The best order of 5 unequal ions in a quartic well

5 classical particles move on the x axis: 3 of kind A (charge q = 4, trap energy x⁴), 1 of kind B (charge q = 6, trap energy 1.5x⁴) and 1 of kind C (charge q = 9, trap energy 2.25x⁴). A pair at distance r adds qq′/r. Find the order in the ground state, and enclose its energy E₀.

Bounds, including the cost of other orders, are rounded outwards (lower ones down, upper ones up), and the closest rival's energy down and its slack up. Percentages come from the printed bounds.

In a fixed order each pair energy is convex in x′ − x, so it lies above its tangent at trial positions, a constant force qq′/r². The particles then decouple. With G the net force on one from the others, minimizing qx⁴/4 − Gx gives E ≥ E_trial − Σ [qx⁴/4 − Gx + ¾(G⁴/q)^(1/3)] for that whole order. Take ABAAC at −2.115, −1.202, −0.237, 0.632, 1.739. For each later particle, a row gives the distance, the pair energy and the force on that particle.
A₁ | 0.913, 26.287, 28.792 | 1.878, 8.5197, 4.537 | 2.747, 5.8245, 2.12 | 3.854, 9.3409, 2.424
B₂ | 0.965, 24.8705, 25.773 | 1.834, 13.0862, 7.135 | 2.941, 18.3611, 6.243
A₃ | 0.869, 18.412, 21.188 | 1.976, 18.2186, 9.22
A₄ | 1.107, 32.5203, 29.377
particle | G | qx³ | slack
A₁ | −37.873 | −37.843 | 8.1×10⁻⁶
B₂ | −10.359 | −10.42 | 7.1×10⁻⁵
A₃ | −0.098 | −0.053 | 0.0013
A₄ | 1.066 | 1.01 | 0.00033
C₅ | 47.264 | 47.331 | 2.7×10⁻⁵
The rows' pair energies sum to 49.9721 + 56.3178 + 36.6306 + 32.5203, and the trap adds 43.8806. The minimum for ABAAC is therefore in [219.3196, 219.3214].

trial for ABAAC | lower | upper | gap/E₀
equal spacing 1 from −2.2, matched to the equilibrium | 193 | 221 | 13%
equilibrium rounded to 0.1 | 213.7 | 219.6 | 2.7%
equilibrium rounded to 0.01 | 219.16 | 219.33 | 0.078%
equilibrium rounded to 0.001 | 219.3196 | 219.3214 | 0.00082%

The closest rival, BAAAC, taken at −1.949, −1.039, −0.209, 0.648, 1.746, has the unbalanced forces −0.002, −0.02, −0.015, 0.017, −0.028, so it can't go below its energy less its slack, 219.479 − 0.001 = 219.478. Certifying all 10 orders (up to reflection) at their equilibria, in interval arithmetic, took 0.02 s.
rank | order | spacings | E, at least
1 | ABAAC | 0.91, 0.96, 0.87, 1.11 | 219.3213
2 | BAAAC | 0.91, 0.83, 0.86, 1.10 | 219.479
3 | AABAC | 0.79, 0.94, 1.01, 1.12 | 220.146
4 | ABACA | 0.93, 1.00, 1.19, 1.08 | 220.217
5 | ACAAB | 1.08, 1.18, 0.86, 0.93 | 220.259
6 | AAABC | 0.79, 0.81, 1.00, 1.26 | 220.44
7 | AABCA | 0.80, 0.97, 1.35, 1.08 | 221.28
8 | AAACB | 0.80, 0.83, 1.19, 1.23 | 221.69
9 | AACAB | 0.80, 1.12, 1.17, 0.94 | 222.40
10 | AACBA | 0.81, 1.13, 1.33, 0.93 | 222.60
The first equilibrium's energy is at most 219.3214. So 219.3213 ≤ E₀ ≤ 219.3214, and the ground state is ABAAC. Any inequivalent order costs at least 0.15 more, about 0.068% of E₀.